Temple and Schur bounds for Fe₃ as a sulfide-bridged triangle

All 3 sites are Fe³⁺ (s = 5/2). H = Σ J Sᵢ·Sⱼ over 3 bonds (model values, cm⁻¹):
J = 280 on 1–3
J = 220 on 1–2
J = 200 on 2–3
Bound E(S), the lowest energy of total spin S, and find the ground state's spin.

Bounds are rounded outwards (lower ones down, upper ones up), and the terms of Schur's sum are rounded up. Errors and differences come from the printed numbers.

With S(…) summing spins, H is H₀ = 280 S₁·S₃ + 200 S(1,3)·S₂ plus V = 20 S₁·S₂. If S(1,3) has spin a, H₀ has Kambe's levels ε = 40 a(a+1) + 100 S(S+1) − 3325. Also 20 S₁·S₂ ≥ −20×(5/2)×(5/2 + 1) = −175.

By Weyl, a sector's nth level is at least its nth ε − 175; ρ is this bound for n = 2. Its first Kambe state has ⟨H⟩ = η ≥ E, where each bond of V adds J × projection factors × the dot product of the groups it joins. V's squared elements w to other states follow from 6j symbols, and only nonzero ones are listed. Temple gives E ≥ η − Σw/(ρ − η) if η < ρ. The Schur complement gives E ≥ L if L < ρ and Σ w/(ε − 175 − L) ≤ η − L.

S = 3/2, 4 multiplets: a = 1 at ε = −2870, 2 at −2710, 3 at −2470, 4 at −2150.
  η = −2870 + 20×(1/2)×(−7/2) = −2905, and ρ = −2885.
  To a = 2 at −2710: w = 20²×42/5 = 3360
  Temple: E ≥ −2905 − 3360/20 ≥ −3073.0, worse than Weyl's −3045.
  Schur: L = −2953.9 works, as 3360/68.9 ≤ 48.77 ≤ 48.9.

S = 1/2, 2 multiplets: a = 2 at ε = −3010, 3 at −2770.
  η = −3010 + 20×(1/2)×(−7) = −3080, and ρ = −2945.
  To a = 3 at −2770: w = 20²×27/16 = 675
  Temple: E ≥ −3080 − 675/135 ≥ −3085.0.
  Schur: L = −3084.9 works, as 675/139.9 ≤ 4.83 ≤ 4.9.

Diagonalization certifies −2926.6767 ≤ E(3/2) ≤ −2926.6766. Errors from that upper end, relative to η − E ≈ −2905 + 2926.6766 = 21.6766, with Schur and Ritz keeping the lowest Kambe states exactly:
  Weyl: ≥ −3045 (546%)
  Temple: ≥ −3073.0 (675%)
  1 state: ≥ −2953.9 (126%), ≤ −2905 (100%)
  2 states: ≥ −2926.94 (1.2%), ≤ −2925.88 (3.7%)
  3 states: ≥ −2926.6770 (<0.01%), ≤ −2926.6730 (0.017%)

For other spins Weyl gives E(5/2) ≥ −2625 from a = 0, E(7/2) ≥ −1845 from a = 1, E(9/2) ≥ −785 from a = 2, and no less for the rest. So S = 1/2 is lowest, by between −2926.6767 + 3080 = 153.3233 and −2926.6766 + 3084.9 = 158.2234 cm⁻¹.